Raising a lower bound a few operators at a time: 2 electrons in 2 orbitals of the formamidinium ion with its N1–C–N3–H7 dihedral at 180°

The formamidinium ion (CH₅N₂⁺, SMILES NC=[NH2+], with its heavy atoms numbered from the left), with its N1–C–N3–H7 dihedral at 180°. Bond lengths in Å: N1–C, C–N3 1.30. We keep 2 electrons in 2 localized RHF/cc-pVDZ orbitals, and freeze the other 22. Filled in the mean field: 1 = π(N1–C). Empty: 2 = π*(N1–C–N3).

Let a_p and b_p remove an up and a down electron from orbital p, and E_pq = a_p†a_q + b_p†b_q. Then H = Σ h_pq E_pq + ½ Σ (pq|rs) (E_pq E_rs − δ_qr E_ps) is defined by these rounded integrals, with h_pq = h_qp and (pq|rs) = (qp|rs) = (rs|pq). Any others are set to zero. That can drop small repulsion integrals, apart from their mean field, which we add to h. With that and the rounding, this H is only a model of the active space. Energies are in millihartree.
h11 = −1304, h22 = −737, h12 = −95
(11|11) = 582, (11|22) = 418, (22|22) = 517
(12|12) = 90
(11|12) = 95, (22|12) = −47

E₀ is the lowest energy of this finite-basis H for N↑ = 1 up and N↓ = 1 down electrons. Write u_p = a_p†a_p and d_p = b_p†b_p for the occupations. ⟨H⟩ is linear in the moments, the expectation values of normal-ordered products, which make up the reduced density matrices (RDMs). As H is real, we can take the state to be real, so that a product and its adjoint have the same moment. We also average every state over exchanging up and down, so that ⟨d1⟩ = ⟨u1⟩ and so on. Minimizing ⟨H⟩ over all values of the moments that meet a chosen set of necessary conditions is a semidefinite program, and gives a lower bound (the variational 2-RDM method, or bootstrap).

The N-representability conditions that we impose are:
- Sum rules: ⟨(N↑ − 1)X⟩ = ⟨(N↓ − 1)X⟩ = 0, where X is 1, a_p†a_q or b_p†b_q.
- Box bounds: a product of occupations has a moment between 0 and 1, and any other moment is within ±0.5.
- ⟨A†A⟩ ≥ 0 for each single operator A that is a product of one or two creators or annihilators.
- The square O†O has ⟨O†O⟩ ≥ 0 for every real combination O of the operators in a chosen basis, so that their moment matrix ⟨A†B⟩ is positive semidefinite. It has a block for each way of changing N↑ and N↓, up to exchanging them: a†a (with b†b and 1), a†b, aa, ba, a†a†, a†b†, a and a†. Complete blocks give the P (pair), Q (hole pair) and G (particle–hole) conditions. With only two electrons, P alone would already be exact.

This H is small enough to diagonalize, so we do that first. To make a trial state, we take the main kets of the exact lowest state, and optimize and round their amplitudes. This trial state, which we don't normalize, gives an upper bound. In its kets, pq creates the singlet pair a_p†b_q† + a_q†b_p†, and pp creates a_p†b_p†.
ψ = 200|11⟩ − 18|22⟩ − 5|12⟩
Its energy is U ≈ −2034.127, and its correlation energy, counted from its first ket, is 8.1. The orbitals hold 1.98 and 0.02 electrons. By the gap we mean U minus the lower bound, and by a gain or loss a rise or fall of the lower bound. We also solve with complete blocks beforehand, and use that bound and E₀ to judge our progress and decide when to stop.

We start with an empty basis. The bound is then −2490.

At each step we look for single operators or small groups that would rule out the current minimizer, and shortlist them, mainly by cheap estimates that use ψ. We try each candidate by solving again, and keep the one that raises the bound most per operator. Those that we show or work through are picked afterwards: the winner, and a sample that favours large gains and violations. Choices are made before rounding, and ties or very near ties are broken arbitrarily. Gains, losses and computed bounds follow from the rounded gaps, so a very small gain or loss shows as zero. Moments, matrix entries, weights and other diagnostics are each rounded from unrounded values, so they can disagree in the last digits, or show as zero when small. Numbers are computed in floating point unless they are called proved. Proved bounds are rounded outwards, and the windows between them come from the printed numbers, as do percentages. By the minimizer we mean the optimal moments, taken near their analytic centre if they aren't unique.

The dual solution is a certificate: it writes ⟨H⟩ as the bound plus nonnegative terms, such as weighted squares. A term's slack is its value in ψ, so the slacks add up to the gap and show where the bound, or ψ, falls short. In a tight certificate, an operator's square can therefore have a large weight only if the operator nearly annihilates ψ. A certificate's split into squares isn't unique, so squares that we quote in different places can come from different splits.

Step 1. The gap is 456. We try 22 candidates, and show 12.
(a) The minimizer has ⟨a1†a2⟩ = 0.25 (−0.02 in ψ; coefficient −380 in ⟨H⟩, counting every term with this moment), ⟨a1†b2†b1a2⟩ = −0.5 (0.00 in ψ; coefficient 180 in ⟨H⟩), ⟨d1a1†a2⟩ = −0.25 (−0.02 in ψ; coefficient 380 in ⟨H⟩), ⟨u1⟩ = 1, ⟨u2⟩ = 0, ⟨u1d1⟩ = 1 and ⟨u1d2⟩ = 0. For O = a1†b1† + a1†b2† + a2†b1†,
⟨O†O⟩ = [1 − 2⟨u1⟩ + ⟨u1d1⟩] + 2[1 − ⟨u1⟩ − ⟨u2⟩ + ⟨u1d2⟩] + 4[⟨d1a1†a2⟩ − ⟨a1†a2⟩] + 2⟨a1†b2†b1a2⟩ = 0.00 + 0.00 − 2.00 − 1.00 = −3.00, against less than 0.01 in ψ.
Adding a1†b1†, a1†b2† and a2†b1† would constrain ⟨a1†b2†b1a2⟩, whose box-bound term has slack 90. They gain 374.
(b) The minimizer has ⟨d2a1†a2⟩ = 0.5 (0.00 in ψ; coefficient −188 in ⟨H⟩) and ⟨u1u2⟩ = 0. For O = a1†a2 − d2,
⟨O†O⟩ = [⟨u2⟩ − ⟨u1u2⟩] + ⟨u2⟩ − 2⟨d2a1†a2⟩ = 0.00 + 0.00 − 1.00 = −1.00, against 0.01 in ψ.
Adding a1†a2 and d2 would constrain ⟨d2a1†a2⟩, whose box-bound term has slack 283. They gain 284.
(c) The minimizer has ⟨u2d2⟩ = 0. For O = a1†b2 + a2†b2,
⟨O†O⟩ = [⟨u2⟩ − ⟨u1d2⟩] + [⟨u2⟩ − ⟨u2d2⟩] − 2⟨d2a1†a2⟩ = 0.00 + 0.00 − 1.00 = −1.00, against less than 0.01 in ψ.
Adding a1†b2 and a2†b2 would constrain ⟨d2a1†a2⟩, whose box-bound term has slack 283. They gain 284.
Gains from other candidates: a1†a2, u2 and b1†b2 → 374; a1†a2 and b1†b2 → 90; a1†b1, a1†b2 and a2†b2 → 374; a1†b1 and a2†b2 → 90; b2a1, b1a2 and b2a2 → 374; b2a1 and b2a2 → 284; b1a2 and b2a2 → 284; a1†b1† and a1†b2† → 284; a1†b2† and a2†b1† → 90.
We keep a1†a2 and d2. Since a1†a2 puts an electron into the nearly full π(N1–C), it nearly annihilates ψ, and its square averages to only 0.0086 there. The new certificate has a1†a2 in the square of a1†a2 − 0.97 d2, with weight 293.

Step 2. The gap is 171.9. We try 8 candidates, and show 7.
(a) The minimizer has ⟨a1†b2†b1a2⟩ = −0.5 (0.00 in ψ; coefficient 180 in ⟨H⟩), ⟨u1⟩ = 1, ⟨u2⟩ = 0, ⟨u1d1⟩ = 1 and ⟨u2d2⟩ = 0. For O = a1†b1 − a2†b2,
⟨O†O⟩ = [⟨u1⟩ − ⟨u1d1⟩] + [⟨u2⟩ − ⟨u2d2⟩] + 2⟨a1†b2†b1a2⟩ = 0.00 + 0.00 − 1.00 = −1.00, against less than 0.01 in ψ.
Adding a1†b1 and a2†b2 would constrain ⟨a1†b2†b1a2⟩, whose box-bound term has slack 90. They gain 90.0.
(b) The minimizer has ⟨u1d2⟩ = 0. For O = a1†b2† + a2†b1†,
⟨O†O⟩ = 2[1 − ⟨u1⟩ − ⟨u2⟩ + ⟨u1d2⟩] + 2⟨a1†b2†b1a2⟩ = 0.00 − 1.00 = −1.00, against less than 0.01 in ψ.
Adding a1†b2† and a2†b1† would constrain ⟨a1†b2†b1a2⟩, whose box-bound term has slack 90. They gain 90.0.
Gains from other candidates: b1†b2 → 90.0; b2†b1 → 59.8; a1†b2 and a2†b1 → 74.3; b1a1 and b2a2 → 74.3; b2a1 and b1a2 → 90.0.
We keep b1†b2, which moves an electron from π*(N1–C–N3) to π(N1–C). Since b1†b2 puts an electron into the nearly full π(N1–C), it nearly annihilates ψ, and its square averages to only 0.0086 there. The new certificate has b1†b2 in the square of a1†a2 − 0.93 d2 + 0.46 b1†b2, with weight 195, and its cross terms with b1†b2 supply all of the coefficient 180 of ⟨a1†b2†b1a2⟩ in ⟨H⟩.

In tables, O combines the new operators, and perhaps some already in the basis, so that its square has a negative average at the minimizer.

Step 3. The gap is 81.9. We try 5 candidates.
Terms with most slack, taking at most one from each block: 180(0.5 + ⟨a1†b1†b2a2⟩) has 74.
The off-diagonal moments that lower the minimizer's energy most, relative to ψ, are ⟨a1†b1†b2a2⟩ = −0.5 (−0.09 in ψ; coefficient 180 in ⟨H⟩) and ⟨a1†a2⟩ = 0 (−0.023 in ψ; coefficient −380 in ⟨H⟩).
The minimizer has ⟨a1†b1†b2a2⟩ = −0.5 (−0.09 in ψ; coefficient 180 in ⟨H⟩), ⟨u1⟩ = 1, ⟨u2⟩ = 0 and ⟨u1u2⟩ = 0. For O = a1†a2 + 0.4 b2†b1,
⟨O†O⟩ = [⟨u2⟩ − ⟨u1u2⟩] + 0.16[⟨u1⟩ − ⟨u1u2⟩] + 0.8⟨a1†b1†b2a2⟩ = 0.00 + 0.16 − 0.40 = −0.24, against 0.10 in ψ.
Adding b2†b1 would constrain ⟨a1†b1†b2a2⟩, whose box-bound term has slack 74. It gains 58.2.
Other candidates:
add | O | ⟨O†O⟩ | in ψ | gain
a2†a1 | b1†b2 + 0.4 a2†a1 | −0.24 | 0.10 | 66.4
a1†b2, a2†b1 | a1†b2 − 0.4 a2†b1 | −0.24 | 0.10 | 73.5
b1a1, b2a2 | b2a2 + 0.4 b1a1 | −0.24 | 0.10 | 73.5
a1†b1†, a2†b2† | a1†b1† + 0.4 a2†b2† | −0.24 | 0.10 | 73.5
We keep a2†a1, which moves an electron from π(N1–C) to π*(N1–C–N3). The new certificate has a2†a1 in the square of b1†b2 − 0.61 d2 + 0.37 a1†a2 + 0.26 a2†a1, with weight 343, and its cross terms with a2†a1 supply all of the coefficient 180 of ⟨a1†b1†b2a2⟩ in ⟨H⟩.

If a square averages to −v at the minimizer, forcing it up to zero should raise the bound by about kv²/2, where k is its stiffness. A new operator often gains more than that, since it allows other squares too. One extra solve gives the stiffness of every square: 1/k = gᵀ(∇²Φ)⁻¹g, where g is the gradient of that average with respect to the independent moments, and Φ = −μ Σ log det is the interior-point solver's barrier, summed over the blocks and scalar inequalities, at the central path's point with μ = gap/200. These estimates can be a poor guide, so we leave them out at steps where box bounds account for much of the gap, and out of a step's table, or its set of worked examples, if that has an estimate far above the gap.

Step 4. The gap is 15.50. We try 22 candidates, and show 8.
Terms with most slack: the square of b1†b2 − 0.79 d2 + 0.54 a1†a2 + 0.27 a2†a1 with weight 305 has 11.9.
The minimizer has ⟨a1†b1†b2a2⟩ = −0.22 (−0.09 in ψ; coefficient 180 in ⟨H⟩), ⟨u1d1⟩ = 0.89 and ⟨u2d2⟩ = 0. For O = b2a2 + 0.2 b1a1,
⟨O†O⟩ = ⟨u2d2⟩ + 0.04⟨u1d1⟩ + 0.4⟨a1†b1†b2a2⟩ = 0.000 + 0.036 − 0.088 = −0.052, against 0.012 in ψ.
Adding b1a1 and b2a2 would give the enlarged matrix the lowest eigenvalue −0.050, whose eigenvector's square has stiffness 7000, which suggests a gain of 8.8. They gain 9.12.
Other candidates:
add | lowest eigenvector of the enlarged matrix | eigenvalue −v | eigenvector's square in ψ | k | kv²/2 | gain
b2†b1 | 0.8 a1†a2 − 0.5 d2 + 0.2 b2†b1 − 0.1 b1†b2 + … | −0.035 | 0.020 | 29 | 0.02 | 1.63
a1†b1, a1†b2 | 0.9 a1†b2 − 0.5 a1†b1 | −0.031 | 0.0040 | 17000 | 8.2 | 10.87
a1†b1, a1†b2, a2†b1 | 0.9 a1†b2 − 0.4 a1†b1 − 0.2 a2†b1 | −0.067 | 0.015 | 64 | 0.14 | 14.72
a1†b2, a2†b2 | 0.9 a1†b2 + 0.5 a2†b2 | −0.031 | 0.0040 | 17000 | 8.2 | 10.87
b2a1, b2a2 | 0.9 b2a2 − 0.5 b2a1 | −0.031 | 0.0040 | 17000 | 8.2 | 10.87
a1†b1†, a1†b2† | 0.9 a1†b1† + 0.5 a1†b2† | −0.031 | 0.0040 | 17000 | 8.2 | 10.87
a1†b1†, a2†b2† | a1†b1† + 0.2 a2†b2† | −0.050 | 0.018 | 7000 | 8.8 | 9.12
We keep a1†b1 and a1†b2.

Step 5. The gap is 4.63. We try 15 candidates, and show 10.
Terms with most slack: the square of a1†b2 − 0.62 a1†b1 with weight 424 has 2.3; the square of b1†b2 + 0.14 a1†a2 + 0.14 a2†a1 − 0.13 d2 with weight 635 has 2.3.
(a) The minimizer has ⟨u1d2⟩ = 0.014 (0.001 in ψ), ⟨a1†b1†b2a2⟩ = −0.138 (−0.09 in ψ; coefficient 180 in ⟨H⟩), ⟨u1⟩ = 0.98 and ⟨u2⟩ = 0.020. For O = a1†b2 − 0.1 a2†b1,
⟨O†O⟩ = [⟨u2⟩ − ⟨u1d2⟩] + 0.01[⟨u1⟩ − ⟨u1d2⟩] + 0.2⟨a1†b1†b2a2⟩ = 0.0060 + 0.0097 − 0.0276 = −0.0119, against 0.0001 in ψ.
Adding a2†b1 would give eigenvalue −0.016 and stiffness 78, so we expect 0.01. It gains 3.85.
(b) The minimizer has ⟨d2a1†a2⟩ = 0.009 (0.002 in ψ; coefficient −188 in ⟨H⟩), ⟨u1d1⟩ = 0.97, ⟨u2d2⟩ = 0.005 and ⟨d1a1†a2⟩ = 0.00. For O = b2a2 − 0.3 b2a1 + 0.1 b1a1,
⟨O†O⟩ = ⟨u2d2⟩ + 0.09⟨u1d2⟩ + 0.01⟨u1d1⟩ − 0.6⟨d2a1†a2⟩ + 0.2⟨a1†b1†b2a2⟩ − 0.06⟨d1a1†a2⟩ = 0.0050 + 0.0013 + 0.0097 − 0.0054 − 0.0276 + 0.0000 = −0.0170, against 0.0003 in ψ.
Adding b1a1, b2a1 and b2a2 would give eigenvalue −0.016 and stiffness 78, so we expect 0.01. They gain 3.85.
(c) For O = b2a2 + 0.1 b1a1,
⟨O†O⟩ = ⟨u2d2⟩ + 0.01⟨u1d1⟩ + 0.2⟨a1†b1†b2a2⟩ = 0.0050 + 0.0097 − 0.0276 = −0.0129, against 0.0001 in ψ.
Adding b1a1 and b2a2 would give eigenvalue −0.014 and stiffness 24000, so we expect 2.4. They gain 3.85.
Gains from other candidates: u2 → 0.00; b2†b1 → 0.10; a2†b2 → 1.33; b1a1, b1a2 and b2a2 → 3.85; a1†b1†, a1†b2† and a2†b2† → 3.85; a1†b1†, a2†b1† and a2†b2† → 3.85; a1†b1† and a2†b2† → 3.85.
We keep a2†b1, which moves an electron from π(N1–C) to π*(N1–C–N3) and flips its spin. To see why a1†b2 and a2†b1 go together, note that a1†b2|22⟩ = −a2†b1|11⟩. These kets have amplitudes −18 and 200 in ψ, so they cancel in a1†b2 − 0.09 a2†b1. Its square averages to 0 in ψ, against 0.0080 for a1†b2 alone. The new certificate has a2†b1 in the square of a1†b2 − 0.1 a2†b1, with weight 709, and its cross terms with a2†b1 supply 140 of the coefficient 180 of ⟨a1†b1†b2a2⟩ in ⟨H⟩.

Step 6. The gap is 0.778. We try 15 candidates.
Terms with most slack: the square of b1†b2 + 0.45 a1†a2 − 0.21 d2 + 0.1 a2†a1 with weight 200 has 0.58; the square of a1†b1 + 0.22 a1†b2 − 0.07 a2†b1 with weight 418 has 0.20.
As a check, we then solve for each operator not yet in block a†a, with these gains: the constant → 0.687; u1 → 0.678; u2 → 0.373; d1 → 0.687; b2†b1 → 0.402.
And for each not yet in block a†b: a2†b2 → 0.778.
The best of these is also the best of our candidates. We keep a2†b2, which flips the spin in π*(N1–C–N3).

With 8 operators added, the bound is −2034.127 and the gap is 0.000. We stop here, because little is left to gain in this way.

Completing every block, which gives all of P, Q and G, would leave a gap of 0.000. Adding the T1 and T2 conditions as well, ⟨O†O + OO†⟩ ≥ 0 for every cubic O, would leave 0.000.

Call an orbital full if it holds over 1.5 electrons in ψ, empty if under 0.5, and otherwise half-full. This is what the bound loses when a whole class of operators is taken out of the basis, leaving aside the constant and any linear operators:
takes electrons from | puts them into | operators | loss
empty | full | 3 | 191.5
full | empty | 2 | 81.9
empty | empty | 2 | 0.885
full | full | 1 | 0.778

A cheaper search takes the candidate with the highest score per operator at each step, without trying the others. Let −v be the lowest eigenvalue that the candidate's block would have at the minimizer, and s the average in ψ of that eigenvector's square. From the same start, each score picks up to 8 operators, and stops sooner if it finds no candidate that fits. These are its picks, and the gap after each:
By the violation v: a1†b1, a1†b2 and a2†b2 → 81.9; a2†b1 → 0.000.
By the relative violation v/(v + s): a1†b1 and a2†b2 → 366; a1†b2 → 81.9; a2†b1 → 0.000.
By their product v²/(v + s): a1†b1, a1†b2 and a2†b2 → 81.9; a2†b1 → 0.000.
The search above left 0.000 after 8 operators.

For a proof in whole numbers, we take the conditions that we chose, and leave out operators or split blocks wherever that loses little. We then search for whole numbers near their sum-of-squares certificate for 20⟨H⟩, by lattice reduction and simulated annealing. Each Gram matrix Z below is given by its lower triangle. It is positive semidefinite, since in Gaussian elimination every pivot is positive, and so Σ Z_AB ⟨A†B⟩ ≥ 0.

a1†b2: 21543
a1†b1: −2866 8189
a2†b2: 2814 −1800 8154
a2†b1: −1800 0 0 163
Pivots: 21543, 7808, 7526, 0.39

Sum rules: (N↑ − 1)(−40683 − 82215 u1 + 19829 d1 + 1868 b1†b2 + 18494 d2)
Subtract the averages of all these from 20⟨H⟩. For example, these coefficients of 20⟨H⟩ split as follows:
⟨u1⟩: −52160 = 8352 (a†b) − 60512 (sum rules)
⟨a1†a2⟩: −7600 = −5732 (a†b) − 1868 (sum rules)
⟨u1d1⟩: 11640 = −8189 (a†b) + 19829 (sum rules)
⟨d1a1†a2⟩: 7600 = 5732 (a†b) + 1868 (sum rules)
⟨a1†b2†b1a2⟩: 3600 = 3600 (a†b)
⟨a1†b1†b2a2⟩: 3600 = 3600 (a†b)
⟨d2a1†a2⟩: −3760 = −5628 (a†b) + 1868 (sum rules)
The remainder is −40683 + 95335⟨u1u2⟩ + 103⟨u1d2⟩, which by the box bounds is at least −40683.
So E₀ ≥ −40683/20. The computed bound was −2034.127, so this shorter proof gives up 0.023.

With the trial state, we have proved −2034.150 ≤ E₀ ≤ −2034.126, a window of 0.024, or 0.30% of ψ's correlation energy. Our earlier diagonalization gave E₀ ≈ −2034.127, so the lower bound is off by 0.023 and the upper by 0.001.